Raising a lower bound a few operators at a time: 4 electrons in 4 orbitals of aminoborane with its N–H5 and N–H6 bonds stretched to 2.05 Å

Aminoborane (BH₄N, SMILES BN), with its N–H5 and N–H6 bonds stretched from 1.01 to 2.05 Å. We keep 4 electrons in 4 localized RHF/def2-SVP orbitals, and freeze the other 12. Filled in the mean field: 1 = sp(N), 2 = σ(H5–N–H6). Empty: 3 = σ*(H5–N–H6), 4 = σ*′(H5–N–H6).

Let a_p and b_p remove an up and a down electron from orbital p, and E_pq = a_p†a_q + b_p†b_q. Then H = Σ h_pq E_pq + ½ Σ (pq|rs) (E_pq E_rs − δ_qr E_ps) is defined by these rounded integrals, with h_pq = h_qp and (pq|rs) = (qp|rs) = (rs|pq). Any others are set to zero. That can drop small repulsion integrals, apart from their mean field, which we add to h. With that and the rounding, this H is only a model of the active space. Energies are in millihartree.
h11 = −2009, h22 = −1398, h33 = −1290, h44 = −1442, h13 = 245, h24 = 249
(11|11) = 621, (11|22) = 375, (11|33) = 385, (11|44) = 510, (22|22) = 347, (22|33) = 358, (22|44) = 376, (33|33) = 400, (33|44) = 368, (44|44) = 531
(12|12) = 66, (13|13) = 93, (14|14) = 62, (23|23) = 125, (24|24) = 115, (34|34) = 84
(11|13) = −155, (11|24) = −130, (22|13) = −15, (22|24) = −18, (33|13) = −11, (33|24) = 16, (44|13) = −95, (44|24) = −128
(12|14) = −30, (12|23) = 60, (12|34) = 63, (13|24) = 82, (14|23) = 28, (14|34) = −3, (23|34) = 91

E₀ is the lowest energy of this finite-basis H for 4 electrons with total spin 0. ⟨H⟩ is linear in the moments γ_pq = ⟨E_pq⟩ and Γ(pq|rs) = ⟨E_pq E_rs⟩ − δ_qr γ_ps, the spin-free one- and two-electron reduced density matrices (RDMs). As H is real, we can take the state to be real, with γ_pq = γ_qp and Γ(pq|rs) = Γ(rs|pq) = Γ(qp|sr). Minimizing ⟨H⟩ over all values of the moments that meet a chosen set of necessary conditions is a semidefinite program, and gives a lower bound (the variational 2-RDM method, or bootstrap).

Our operators are the excitations E_pq, the triplet excitations M_pq = √6 b_p†a_q, the singlet pairs S_pq = b_q a_p + b_p a_q, the triplet pairs T_pq = √6 a_q a_p, the hole pairs S† and T†, and c_p = √2 a_p and c†. The square roots only clear fractions. Averaging a state over all directions of its spin leaves γ and Γ unchanged, so we always do so, for trial states too. Then γ and Γ determine the averages of our operators' products. Normal ordering gives
⟨E_pq†E_rs⟩ = δ_pr γ_qs + Γ(qp|rs)
⟨M_pq†M_rs⟩ = 3δ_pr γ_qs − Γ(qp|rs) − 2Γ(qs|rp)
⟨S_pq†S_rs⟩ = Γ(pr|qs) + Γ(ps|qr)
⟨T_pq†T_rs⟩ = Γ(pr|qs) − Γ(ps|qr)
For holes, add 2δ_pq w_rs + 2δ_rs w_pq − δ_ps w_rq − δ_rq w_ps to each Γ(pq|rs), where w = δ − γ.

The N-representability conditions that we impose are:
- Sum rules, two for the number of electrons and one for the total spin: R = Σ γ_pp − 4, R_pq = Σ_r Γ(pq|rr) − 3γ_pq and V_pq = Σ_r Γ(pr|rq) are zero.
- Box bounds: 0 ≤ γ_pp ≤ 2, 0 ≤ Γ(pp|qq) ≤ 4, and any other γ is within ±1 and Γ within ±2.
- ⟨A†A⟩ ≥ 0 for each single operator A above.
- The square O†O has ⟨O†O⟩ ≥ 0 for every real combination O of the operators in a chosen basis, so that their moment matrix ⟨A†B⟩ is positive semidefinite. It has a block for each type of operator, and the constant 1 counts as type E. Complete blocks give the P (S, T), Q (S†, T†) and G (E, M) conditions.

This H is small enough to diagonalize, so we do that first. To make a trial state, we take the main kets of the exact lowest state, and optimize and round their amplitudes. This trial state, which we don't normalize, gives an upper bound. In its kets, pq creates the singlet pair a_p†b_q† + a_q†b_p†, and pp creates a_p†b_p†.
ψ = 100|11 22⟩ − 38|11 33⟩ − 11|11 44⟩ + 9|12 34⟩ − 8|22 44⟩ − 7|22 33⟩ + 7|33 44⟩ − 6|13 24⟩ + 4|13 22⟩ − 3|13 44⟩
Its energy is U ≈ −4586.387, and its correlation energy, counted from its first ket, is 108. The orbitals hold 1.92, 1.68, 0.31 and 0.10 electrons, each rounded separately. By the gap we mean U minus the lower bound, and by a gain or loss a rise or fall of the lower bound. We also solve with complete blocks beforehand, and use that bound and E₀ to judge our progress and decide when to stop.

We start with these operators in the basis:
Complete blocks: S†, T
The bound is then −4999.

At each step we look for single operators or small groups that would rule out the current minimizer, and shortlist them, mainly by cheap estimates that use ψ. We try each candidate by solving again, and keep the one that raises the bound most per operator. Those that we show or work through are picked afterwards: the winner, and a sample that favours large gains and violations. Choices are made before rounding, and ties or very near ties are broken arbitrarily. Gains, losses and computed bounds follow from the rounded gaps, so a very small gain or loss shows as zero. Moments, matrix entries, weights and other diagnostics are each rounded from unrounded values, so they can disagree in the last digits, or show as zero when small. Numbers are computed in floating point unless they are called proved. Proved bounds are rounded outwards, and the windows between them come from the printed numbers, as do percentages. By the minimizer we mean the optimal moments, taken near their analytic centre if they aren't unique.

The dual solution is a certificate: it writes ⟨H⟩ as the bound plus nonnegative terms, such as weighted squares. A term's slack is its value in ψ, so the slacks add up to the gap and show where the bound, or ψ, falls short. In a tight certificate, an operator's square can therefore have a large weight only if the operator nearly annihilates ψ. A certificate's split into squares isn't unique, so squares that we quote in different places can come from different splits. If a square averages to −v at the minimizer, forcing it up to zero should raise the bound by about kv²/2, where k is its stiffness. A new operator often gains more than that, since it allows other squares too. One extra solve gives the stiffness of every square: 1/k = gᵀ(∇²Φ)⁻¹g, where g is the gradient of that average with respect to the independent moments, and Φ = −μ Σ log det is the interior-point solver's barrier, summed over the blocks and scalar inequalities, at the central path's point with μ = gap/200.

Step 1. The gap is 413. We try 22 candidates, and show 8.
Slack in each block or other part of the certificate, leaving out any that rounds to zero: box bounds 1, single operators 14, S† 349, T 49.
(a) The minimizer has Γ(24|44) = 0.71 (0.01 in ψ; coefficient −256 in ⟨H⟩, counting every term with this moment), γ22 = 1.46, γ24 = −0.04, γ44 = 0.15, Γ(24|24) = −0.56, Γ(24|42) = 0.06 and Γ(44|44) = 0. For O = E44 − 0.9 E24 − 0.5 E42,
⟨O†O⟩ = [γ44 + Γ(44|44)] + 0.81[γ44 + Γ(24|42)] + 0.25[γ22 + Γ(24|42)] − 1.8Γ(24|44) − [γ24 + Γ(24|44)] + 0.9Γ(24|24) = 0.15 + 0.17 + 0.38 − 1.28 − 0.67 − 0.50 = −1.75, against 0.45 in ψ.
Adding E24, E42 and E44 would give the enlarged matrix the lowest eigenvalue −0.85, whose eigenvector's square has stiffness 94, which suggests a gain of 34. They gain 37.
(b) The minimizer has Γ(23|34) = −0.49 (−0.01 in ψ; coefficient 182 in ⟨H⟩), Γ(24|33) = −0.44 (0.00 in ψ; coefficient 32 in ⟨H⟩), Γ(22|33) = 0.31, Γ(23|32) = 0.30, Γ(33|44) = 0.15 and Γ(34|43) = −0.15. For O = S34 + 0.7 S23,
⟨O†O⟩ = [Γ(33|44) + Γ(34|43)] + 0.49[Γ(22|33) + Γ(23|32)] + 1.4[Γ(23|34) + Γ(24|33)] = 0.00 + 0.30 − 1.30 = −1.00, against 0.08 in ψ.
Adding S23 and S34 would give eigenvalue −0.67 and stiffness 590, so we expect 132. They gain 98.
Gains from other candidates: E23, E34 and E43 → 90; E34 and E43 → 74; M34 and M43 → 80; S24 and S33 → 75; S24 and S44 → 96; S33 and S44 → 86.
We keep S23 and S34.

Step 2. The gap is 315. We try 22 candidates, and show 11.
Terms with most slack, taking at most one from each block: the square of S33† + 0.61 S44† + 0.52 S24† + 0.45 S22† + … with weight 40 has 135; the square of T34 − 0.69 T23 + 0.38 T12 + 0.31 T14 with weight 57 has 42.
(a) The minimizer has Γ(34|34) = −1.06 (0.08 in ψ; coefficient 84 in ⟨H⟩), Γ(24|44) = 0.76 (0.01 in ψ; coefficient −256 in ⟨H⟩), Γ(22|44) = 0.27, Γ(23|43) = −0.56, Γ(24|42) = −0.13, Γ(33|33) = 0.63 and Γ(44|44) = 0.00. For O = S44 − 0.5 S24 + 0.5 S33,
⟨O†O⟩ = 2Γ(44|44) + 0.25[Γ(22|44) + Γ(24|42)] + 0.5Γ(33|33) − 2Γ(24|44) + 2Γ(34|34) − Γ(23|43) = 0.00 + 0.04 + 0.32 − 1.52 − 2.12 + 0.56 = −2.72, against 0.36 in ψ.
Adding S24, S33 and S44 would give eigenvalue −1.8 and stiffness 220, so we expect 356, except that a gain can't exceed the gap. They gain 130, though none of them helps alone.
(b) The minimizer has γ33 = 0.95, γ44 = 0.24, Γ(33|44) = 0.34 and Γ(34|43) = 0.03. For O = M34 − 0.7 M43,
⟨O†O⟩ = [3γ44 − 2Γ(33|44) − Γ(34|43)] + 0.49[3γ33 − 2Γ(33|44) − Γ(34|43)] + 4.2Γ(34|34) = 0.01 + 1.05 − 4.45 = −3.39, against 0.79 in ψ.
Adding M34 and M43 would give eigenvalue −2.3 and stiffness 23, so we expect 61. They gain 55.
(c) The minimizer has Γ(24|24) = −1.07 (−0.19 in ψ; coefficient 115 in ⟨H⟩), Γ(22|22) = 0.85 and Γ(23|23) = 0.74. For O = S44 + 0.5 S33 + 0.4 S22,
⟨O†O⟩ = 2Γ(44|44) + 0.5Γ(33|33) + 0.32Γ(22|22) + 2Γ(34|34) + 1.6Γ(24|24) + 0.8Γ(23|23) = 0.00 + 0.32 + 0.27 − 2.12 − 1.71 + 0.59 = −2.65, against 0.08 in ψ.
Adding S22, S33 and S44 would give eigenvalue −1.9 and stiffness 220, so we expect 397, except that a gain can't exceed the gap. They gain 114, though none of them helps alone.
Gains from other candidates: E24 and E44 → 17; M12, M34 and M43 → 78; M23, M34 and M43 → 61; M24 and M42 → 18; S12 → 8; S22 and S44 → 33; S24 and S44 → 50; S33 and S44 → 45.
We keep S24, S33 and S44. The new certificate has S33 in the square of S24 + 0.78 S33 + 0.28 S44, with weight 41, and its cross terms with S33 supply 127 of the coefficient 182 of Γ(23|43) in ⟨H⟩.

Step 3. The gap is 184.8. We try 22 candidates, and show 9.
Terms with most slack: the square of T34 + 0.54 T12 − 0.4 T23 + 0.33 T14 with weight 47 has 61; the square of S22† + 0.6 S44† + 0.29 S33† + 0.24 S11† + … with weight 41 has 39; the square of S24 + 0.86 S33 + 0.38 S44 with weight 33 has 19.
The off-diagonal moments that lower the minimizer's energy most, relative to ψ, are γ24 = −0.34 (0.00 in ψ; coefficient 498 in ⟨H⟩), Γ(13|24) = −1.32 (−0.36 in ψ; coefficient 164 in ⟨H⟩) and Γ(11|13) = 0.44 (0.07 in ψ; coefficient −310 in ⟨H⟩).
The minimizer has Γ(34|34) = −0.47 (0.08 in ψ; coefficient 84 in ⟨H⟩) and Γ(33|44) = 0.57 (0.07 in ψ). For A = M34, B = M43 and C = M32,
⟨A†A⟩ = 3γ44 − 2Γ(33|44) − Γ(34|43) = 0.67
⟨A†B⟩ = −3Γ(34|34) = 1.40, ⟨B†B⟩ = 3γ33 − 2Γ(33|44) − Γ(34|43) = 1.04
⟨A†C⟩ = 3γ24 − Γ(23|34) − 2Γ(24|33) = −0.78, ⟨B†C⟩ = −3Γ(23|43) = 0.92, ⟨C†C⟩ = 3γ22 − 2Γ(22|33) − Γ(23|32) = 3.97
So O = A − 0.9B + 0.3C has ⟨O†O⟩ = −1.6, against 1.6 in ψ.
Adding M32, M34 and M43 would give eigenvalue −0.86 and stiffness 50, so we expect 18. They gain 17.9.
Other candidates:
add | lowest eigenvector of the enlarged matrix | eigenvalue −v | eigenvector's square in ψ | k | kv²/2 | gain
E13, E24, E42 | 0.7 E13 + 0.6 E42 + 0.4 E24 | −0.68 | 0.28 | 650 | 150 | 70.1
E23, E34, E43 | 0.8 E34 + 0.6 E43 + 0.2 E23 | −0.45 | 0.27 | 130 | 13 | 13.9
E32, E34, E43 | 0.7 E34 + 0.6 E43 + 0.2 E32 | −0.51 | 0.35 | 130 | 17 | 16.0
M21, M34, M43 | 0.7 M34 − 0.6 M43 + 0.3 M21 | −0.71 | 0.69 | 86 | 22 | 17.2
M33, M42, M44 | 0.8 M44 − 0.4 M33 + 0.4 M42 | −0.73 | 0.84 | 22 | 5.9 | 4.2
M34, M43 | 0.8 M34 − 0.7 M43 | −0.56 | 0.61 | 69 | 11 | 12.5
M42, M44 | 0.9 M44 + 0.4 M42 | −0.58 | 0.89 | 24 | 4.0 | 2.7
S22 | 0.5 S44 + 0.5 S24 + 0.5 S22 + 0.5 S33 | −0.78 | 0.23 | 82 | 25 | 27.7
We keep S22, which takes a singlet pair from σ(H5–N–H6). To see why S33 and S22 go together, note that S33|11 33⟩ = S22|11 22⟩. These kets have amplitudes −38 and 100 in ψ, so they cancel in S33 + 0.38 S22. Its square averages to 0.025 in ψ, against 0.49 for S33 alone. The new certificate has S22 in the square of S33 + 0.98 S44 + 0.72 S24 + 0.53 S22, with weight 24, and its cross terms with S22 supply 51 of the coefficient 125 of Γ(23|23) in ⟨H⟩.

Step 4. The gap is 157.1. We try 22 candidates, and show 10.
Slack by part: single operators 8, S 15, S† 53, T 81.
(a) The minimizer has Γ(13|24) = −1.41 (−0.36 in ψ; coefficient 164 in ⟨H⟩) and Γ(34|43) = −0.47 (0.03 in ψ; coefficient 84 in ⟨H⟩). For A = S34, B = S23 and C = S12,
⟨A†A⟩ = Γ(33|44) + Γ(34|43) = 0.26
⟨A†B⟩ = Γ(23|34) + Γ(24|33) = −0.26, ⟨B†B⟩ = Γ(22|33) + Γ(23|32) = 0.26
⟨A†C⟩ = Γ(13|24) + Γ(14|23) = −0.55, ⟨B†C⟩ = Γ(12|23) + Γ(13|22) = 0.03, ⟨C†C⟩ = Γ(11|22) + Γ(12|21) = 1.42
So O = A + 0.7B + 0.3C has ⟨O†O⟩ = −0.17, against 0.015 in ψ.
Adding S12 would give eigenvalue −0.11 and stiffness 1700, so we expect 10. It gains 10.3.
(b) The minimizer has Γ(13|24) = −1.41 (−0.36 in ψ; coefficient 164 in ⟨H⟩). For A = E13, B = E24, C = E31 and D = E42,
⟨A†A⟩ = γ33 + Γ(13|31) = 0.53
⟨A†B⟩ = Γ(13|42) = −0.11, ⟨B†B⟩ = γ44 + Γ(24|42) = 0.52
⟨A†C⟩ = Γ(13|13) = −0.64, ⟨B†C⟩ = Γ(13|24) = −1.41, ⟨C†C⟩ = γ11 + Γ(13|31) = 1.58
⟨A†D⟩ = Γ(13|24) = −1.41, ⟨B†D⟩ = Γ(24|24) = −0.57, ⟨C†D⟩ = Γ(13|42) = −0.11, ⟨D†D⟩ = γ22 + Γ(24|42) = 1.58
So O = A + B + 0.8C + 0.8D has ⟨O†O⟩ = −3.7, against 0.91 in ψ.
Adding E13, E24, E31 and E42 would give eigenvalue −1.1 and stiffness 310, so we expect 188, except that a gain can't exceed the gap. They gain 103.6.
Gains from other candidates: E12 and E43 → 1.3; E13, E24 and E31 → 63.7; E13, E24 and E42 → 57.1; E21 and E34 → 0.5; M13, M33, M42 and M44 → 3.2; M13, M33 and M44 → 0.9; M24, M33 and M44 → 1.1; S11 → 14.1.
We keep E13, E24, E31 and E42. The new certificate has E31 in the square of E24 + 0.81 E13 + 0.58 E31 + 0.49 E42, with weight 53, and its cross terms with E31 supply 62 of the coefficient 164 of Γ(13|24) in ⟨H⟩.

Step 5. The gap is 53.5. We try 21 candidates, and show 7.
Terms with most slack: the square of E24 + 0.81 E13 + 0.58 E31 + 0.49 E42 with weight 53 has 14; the square of S14† + 0.36 S23† − 0.29 S12† − 0.21 S34† with weight 127 has 7; the square of S23 + 0.99 S34 with weight 89 has 7.
(a) The minimizer has Γ(13|33) = −0.33 (−0.01 in ψ; coefficient −22 in ⟨H⟩) and Γ(24|33) = −0.36 (0.00 in ψ; coefficient 32 in ⟨H⟩). For A = E24, B = E33, C = E13 and D = E31,
⟨A†A⟩ = γ44 + Γ(24|42) = 0.55
⟨A†B⟩ = Γ(24|33) = −0.36, ⟨B†B⟩ = γ33 + Γ(33|33) = 0.75
⟨A†C⟩ = Γ(13|42) = 0.01, ⟨B†C⟩ = Γ(13|33) = −0.33, ⟨C†C⟩ = γ33 + Γ(13|31) = 0.69
⟨A†D⟩ = Γ(13|24) = −0.71, ⟨B†D⟩ = γ13 + Γ(13|33) = −0.34, ⟨C†D⟩ = Γ(13|13) = −0.37, ⟨D†D⟩ = γ11 + Γ(13|31) = 1.72
So O = A + 0.8B + 0.6C + 0.6D has ⟨O†O⟩ = −0.43, against 0.69 in ψ.
Adding E33 would give eigenvalue −0.40 and stiffness 92, so we expect 7.4. It gains 10.9.
(b) The minimizer has Γ(13|33) = −0.33 (−0.01 in ψ; coefficient −22 in ⟨H⟩), Γ(34|34) = −0.16 (0.08 in ψ; coefficient 84 in ⟨H⟩), Γ(14|34) = −0.20 (−0.02 in ψ; coefficient −6 in ⟨H⟩), Γ(11|33) = 0.48, Γ(13|31) = 0.16, Γ(33|33) = 0.23 and Γ(44|44) = 0.19. For O = S33 + 0.9 S13 + 0.8 S44,
⟨O†O⟩ = 2Γ(33|33) + 0.81[Γ(11|33) + Γ(13|31)] + 1.28Γ(44|44) + 3.6Γ(13|33) + 3.2Γ(34|34) + 2.88Γ(14|34) = 0.46 + 0.52 + 0.24 − 1.19 − 0.51 − 0.58 = −1.06, against 0.95 in ψ.
Adding S13 would give eigenvalue −0.54 and stiffness 76, so we expect 11. It gains 15.1.
Gains from other candidates: E22 → 0.9; M11, M13 and M22 → 3.6; M11 and M33 → 0.4; M23 and M34 → 0.1; M24 and M44 → 0.7.
We keep S13, which takes a singlet pair from sp(N) and σ*(H5–N–H6). Note that S24|13 24⟩ = −2 S13|11 33⟩ and S24|12 34⟩ = S13|11 33⟩. In ψ, |13 24⟩, |12 34⟩ and |11 33⟩ have amplitudes −6, 9 and −38, so they cancel in S24 + 0.55 S13. Its square averages to 0.0045 in ψ, against 0.081 for S24 alone. The new certificate has S13 in the square of S24 + 0.99 S33 + 0.4 S13 + 0.35 S22 + …, with weight 45, and its cross terms with S13 supply 36 of the coefficient 56 of Γ(14|32) in ⟨H⟩.

Step 6. The gap is 38.4. We try 22 candidates, and show 10.
Slack by part: single operators 0.2, E 12.4, S 13.5, S† 7.7, T 4.6.
Terms with most slack: the square of E13 + 0.88 E24 + 0.53 E42 + 0.53 E31 with weight 53 has 12; the square of S34 + 0.68 S23 with weight 95 has 8; the square of S11† − 0.73 S13† − 0.27 S24† + 0.2 S44† + … with weight 71 has 3.5.
add | eigenvector | −v | in ψ | k | kv²/2 | gain
E14, E34, E43 | 0.7 E34 + 0.5 E43 − 0.5 E14 | −0.28 | 0.22 | 67 | 2.6 | 3.1
E33 | 0.6 E13 + 0.5 E24 + 0.3 E31 + 0.3 E33 + … | −0.12 | 0.16 | 440 | 3.2 | 5.1
E44 | 0.7 E24 + 0.5 E13 + 0.3 E42 − 0.3 E44 + … | −0.031 | 0.10 | 560 | 0.3 | 1.9
M11, M24, M44 | 0.7 M24 + 0.7 M44 − 0.3 M11 | −0.55 | 0.11 | 12 | 1.8 | 3.8
M13, M33 | 0.8 M33 − 0.7 M13 | −0.51 | 0.11 | 9.1 | 1.2 | 2.3
M22, M44 | 0.7 M44 + 0.7 M22 | −0.32 | 0.078 | 15 | 0.8 | 1.9
M24, M44 | 0.7 M44 + 0.7 M24 | −0.49 | 0.12 | 20 | 2.4 | 3.6
S11 | 0.8 S44 + 0.4 S33 − 0.3 S24 + 0.2 S11 + … | −0.11 | 0.041 | 560 | 3.4 | 5.2
S12 | S34 + 0.2 S12 − 0.09 S23 | −0.062 | 0.0026 | 46 | 0.1 | 2.4
S14 | 0.7 S14 − 0.7 S34 + … | −0.085 | 0.059 | 190 | 0.7 | 1.0
We keep S11, which takes a singlet pair from sp(N).

Step 7. The gap is 33.2. We try 22 candidates, and show 7.
add | eigenvector | −v | in ψ | k | kv²/2 | gain
E33 | 0.6 E13 + 0.5 E24 + 0.3 E42 + 0.3 E33 + … | −0.12 | 0.17 | 340 | 2.4 | 4.5
M11, M13 | 0.7 M13 + 0.7 M11 | −0.38 | 0.11 | 15 | 1.1 | 2.0
M13, M33 | 0.7 M33 − 0.7 M13 | −0.55 | 0.11 | 8.7 | 1.3 | 2.3
M13, M33, M44 | 0.7 M33 − 0.6 M13 − 0.4 M44 | −0.71 | 0.19 | 9.4 | 2.4 | 3.6
M24, M44 | 0.7 M44 + 0.7 M24 | −0.51 | 0.12 | 18 | 2.3 | 3.2
M31, M33 | M33 − 0.2 M31 | −0.062 | 0.34 | 10 | <0.1 | 0.0
S14 | 0.7 S14 − 0.7 S34 + … | −0.060 | 0.060 | 200 | 0.4 | 0.4
We keep E33, which counts the electrons in σ*(H5–N–H6).

Step 8. The gap is 28.70. We try 20 candidates, and show 8.
Slack by part: single operators 0.6, E 11.3, S 8.9, S† 4.0, T 3.9.
Terms with most slack: the square of E13 + 0.78 E24 + 0.5 E42 + 0.44 E31 + … with weight 63 has 11; the square of S34 + 0.81 S23 with weight 82 has 7.
(a) The minimizer has Γ(11|33) = 0.73 (0.52 in ψ) and Γ(11|13) = 0.23 (0.07 in ψ; coefficient −310 in ⟨H⟩). For A = E11, B = E13, C = E22 and D = E33,
⟨A†A⟩ = γ11 + Γ(11|11) = 3.30
⟨A†B⟩ = γ13 + Γ(11|13) = 0.29, ⟨B†B⟩ = γ33 + Γ(13|31) = 0.39
⟨A†C⟩ = Γ(11|22) = 2.67, ⟨B†C⟩ = Γ(13|22) = −0.05, ⟨C†C⟩ = γ22 + Γ(22|22) = 2.75
⟨A†D⟩ = Γ(11|33) = 0.73, ⟨B†D⟩ = Γ(13|33) = −0.20, ⟨C†D⟩ = Γ(22|33) = 0.03, ⟨D†D⟩ = γ33 + Γ(33|33) = 1.01
So O = A − B − 0.9C − 0.8D has ⟨O†O⟩ = −0.36, against 0.23 in ψ.
Adding E11 and E22 would give eigenvalue −0.30 and stiffness 86, so we expect 3.9. They gain 10.94, and separately they gain 1.31 and 0.68.
(b) The minimizer has Γ(24|44) = 0.22 (0.01 in ψ; coefficient −256 in ⟨H⟩) and Γ(34|43) = −0.33 (0.03 in ψ; coefficient 84 in ⟨H⟩). For A = M44, B = M24 and C = M33,
⟨A†A⟩ = 3γ44 − 3Γ(44|44) = 0.21
⟨A†B⟩ = −3Γ(24|44) = −0.66, ⟨B†B⟩ = 3γ44 − 2Γ(22|44) − Γ(24|42) = 0.29
⟨A†C⟩ = −Γ(33|44) − 2Γ(34|43) = 0.33, ⟨B†C⟩ = −2Γ(23|34) − Γ(24|33) = 0.10, ⟨C†C⟩ = 3γ33 − 3Γ(33|33) = 0.11
So O = A + 0.9B − 0.6C has ⟨O†O⟩ = −1.2, against 0.40 in ψ.
Adding M24, M33 and M44 would give eigenvalue −0.55 and stiffness 29, so we expect 4.4. They gain 4.55.
Gains from other candidates: E22 → 0.68; E44 → 4.59; M13 and M33 → 2.09; M22 and M44 → 1.68; M33 and M44 → 0.60; S12 and S14 → 4.82.
We keep E11 and E22. The new certificate has E11 in the square of E13 + 0.52 E24 + 0.37 E42 − 0.27 E11 + 0.24 E31 + …, with weight 99, and its cross terms with E11 supply −66 of the coefficient −310 of Γ(11|13) in ⟨H⟩.

Step 9. The gap is 17.76. We try 19 candidates, and show 8.
add | eigenvector | −v | in ψ | k | kv²/2 | gain
1 | 0.6 E24 + 0.4 E13 + 0.3 E22 − 0.5 + … | −0.015 | 0.016 | 14000 | 1.6 | 1.95
E12, E23, E34 | 0.8 E34 + 0.6 E12 + 0.3 E23 | −0.049 | 0.087 | 480 | 0.58 | 0.76
E14, E23, E32 | 0.8 E14 − 0.6 E23 − 0.2 E32 | −0.076 | 0.014 | 270 | 0.78 | 0.78
M11, M33, M44 | 0.7 M33 + 0.5 M11 − 0.5 M44 | −0.17 | 0.17 | 44 | 0.64 | 0.66
M22, M33, M44 | 0.7 M44 − 0.5 M33 + 0.5 M22 | −0.17 | 0.17 | 32 | 0.46 | 0.66
M22, M44 | 0.8 M44 + 0.5 M22 | −0.10 | 0.086 | 120 | 0.60 | 0.66
S12 | S34 + 0.2 S12 + 0.05 S23 | −0.10 | 0.002 | 380 | 1.9 | 6.16
S14 | 0.7 S14 − 0.7 S34 − 0.05 S23 | −0.016 | 0.056 | 230 | 0.03 | 0.06
We keep S12, which takes a singlet pair from sp(N) and σ(H5–N–H6). Note that S34|12 34⟩ = −2 S12|11 22⟩ and S34|13 24⟩ = S12|11 22⟩. In ψ, |12 34⟩, |13 24⟩ and |11 22⟩ have amplitudes 9, −6 and 100, so they cancel in S34 + 0.24 S12. Its square averages to 0.0018 in ψ, against 0.10 for S34 alone. The new certificate has S12 in the square of S34 + 0.81 S23 + 0.16 S12, with weight 93, and its cross terms with S12 supply 31 of the coefficient 56 of Γ(14|23) in ⟨H⟩.

Step 10. The gap is 11.60. We try 18 candidates.
Slack by part: single operators 0.2, E 3.9, S 2.3, S† 2.7, T 2.5.
As a check, we then solve for each operator not yet in block E, with these gains: the constant → 1.76; E12 → 0.00; E14 → 0.00; E21 → 0.00; E23 → 0.00; E32 → 0.00; E34 → 0.00; E41 → 0.00; E43 → 0.00; E44 → 1.76.
And for each not yet in block S: S14 → 0.05.
The best of these is also the best of our candidates. We keep the constant.

With 17 operators added, the bound is −4596.23 and the gap is 9.84. We stop here to keep the program small.

To judge what completing one block would gain, we can add up kv²/2 over the negative eigenvectors that it would have at the last minimizer:
block | lowest eigenvalue | Σ kv²/2 | gain
E | −0.23 | 3.6 | 5.20
M | −0.19 | 2.4 | 1.79
S | −0.019 | 0.05 | 0.14
T† | 0 | 0 | 0.00
Completing every block, which gives all of P, Q and G, would leave a gap of 3.75. Adding the T1 and T2 conditions as well, ⟨O†O + OO†⟩ ≥ 0 for every cubic O, would leave 0.449.

To see which of the first 9 choices still matter, we take each out of the final basis in turn:
operators | gain when added | loss if removed now
S23, S34 | 98 | 53.0
S24, S33, S44 | 130 | 140.4
S22 | 27.7 | 32.4
E13, E24, E31, E42 | 103.6 | 116.9
S13 | 15.1 | 4.45
S11 | 5.2 | 6.05
E33 | 4.5 | 7.85
E11, E22 | 10.94 | 12.81
S12 | 6.16 | 5.97

For a proof in whole numbers, we take the conditions that we chose, and leave out operators or split blocks wherever that loses little. We then search for whole numbers near their sum-of-squares certificate for 10⟨H⟩, by lattice reduction and simulated annealing, having found nothing good enough for 2⟨H⟩ or 4⟨H⟩. Each Gram matrix Z below is given by its lower triangle. It is positive semidefinite, since in Gaussian elimination every pivot is positive, and so Σ Z_AB ⟨A†B⟩ ≥ 0.

E13: 741
1: −610 714
E24: 498 −658 654
E33: 295 −343 316 167
E22: 278 −327 301 157 150
E42: 292 −278 241 134 127 122
E31: 197 −232 220 111 106 90 77
Pivots: 741, 212, 29, 2.2, 0.21, 0.23, 0.11

S24: 604
S33: 413 423
S44: −62 187 384
S22: 136 177 123 81
S13: 189 143 3 51 61
S11: 0 42 69 25 4 13
Pivots: 604, 141, 3.4, 0.18, 0.25, 0.35

S23: 901
S34: 785 868
S12: 130 141 23
Pivots: 901, 184, 0.06

S11†: 577
S13†: −297 524
S22†: 140 249 315
S24†: −150 266 129 138
S33†: 92 81 135 42 60
S44†: 86 −18 44 −9 23 15
Pivots: 577, 371, 3.3, 1.7, 0.02, 0.0008

S14†: 969
S12†: −231 823
S23†: 431 385 527
S34†: −8 153 94 30
Pivots: 969, 768, 26, 0.11

T14: 220
T23: 199 181
T34: 100 93 116
T12: 7 7 14 2
Pivots: 220, 1.0, 64, 0.03

T24: 669
T13: 175 46
Pivots: 669, 0.22

Sum rules: −8840 R + 2232 R11 − 2084 R13 + 670 R22 − 2152 R24 + 987 R33 + 1679 R44 − 307 V11 + 156 V13 + 123 V22 − 124 V24 − 120 V33 + 178 V44
Subtract the averages of all these from 10⟨H⟩. For example, these coefficients of 10⟨H⟩ split as follows:
γ13: 4900 = −1462 (E) + 110 (S†) + 6252 (sum rules)
Γ(12|21): 660 = 23 (S) + 823 (S†) − 2 (T) − 184 (sum rules)
Γ(12|34): 1260 = 378 (S) + 532 (S†) + 350 (T)
Γ(13|24): 1640 = 1024 (E) + 282 (S) + 306 (S†) + 28 (T)
Γ(23|23): 1250 = 708 (S) + 540 (S†) + 2 (remainder)
Γ(24|24): 1150 = 482 (E) + 492 (S) + 176 (S†)
The remainder is −45964 − 7γ11 + 2Γ(23|23), which by the box bounds is at least −45982.
So E₀ ≥ −45982/10. The computed bound was −4596.23, so this shorter proof gives up 1.97.

With the trial state, we have proved −4598.20 ≤ E₀ ≤ −4586.38, a window of 11.82, or 11% of ψ's correlation energy. Our earlier diagonalization gave E₀ ≈ −4586.84, so the lower bound is off by 11.36 and the upper by 0.46.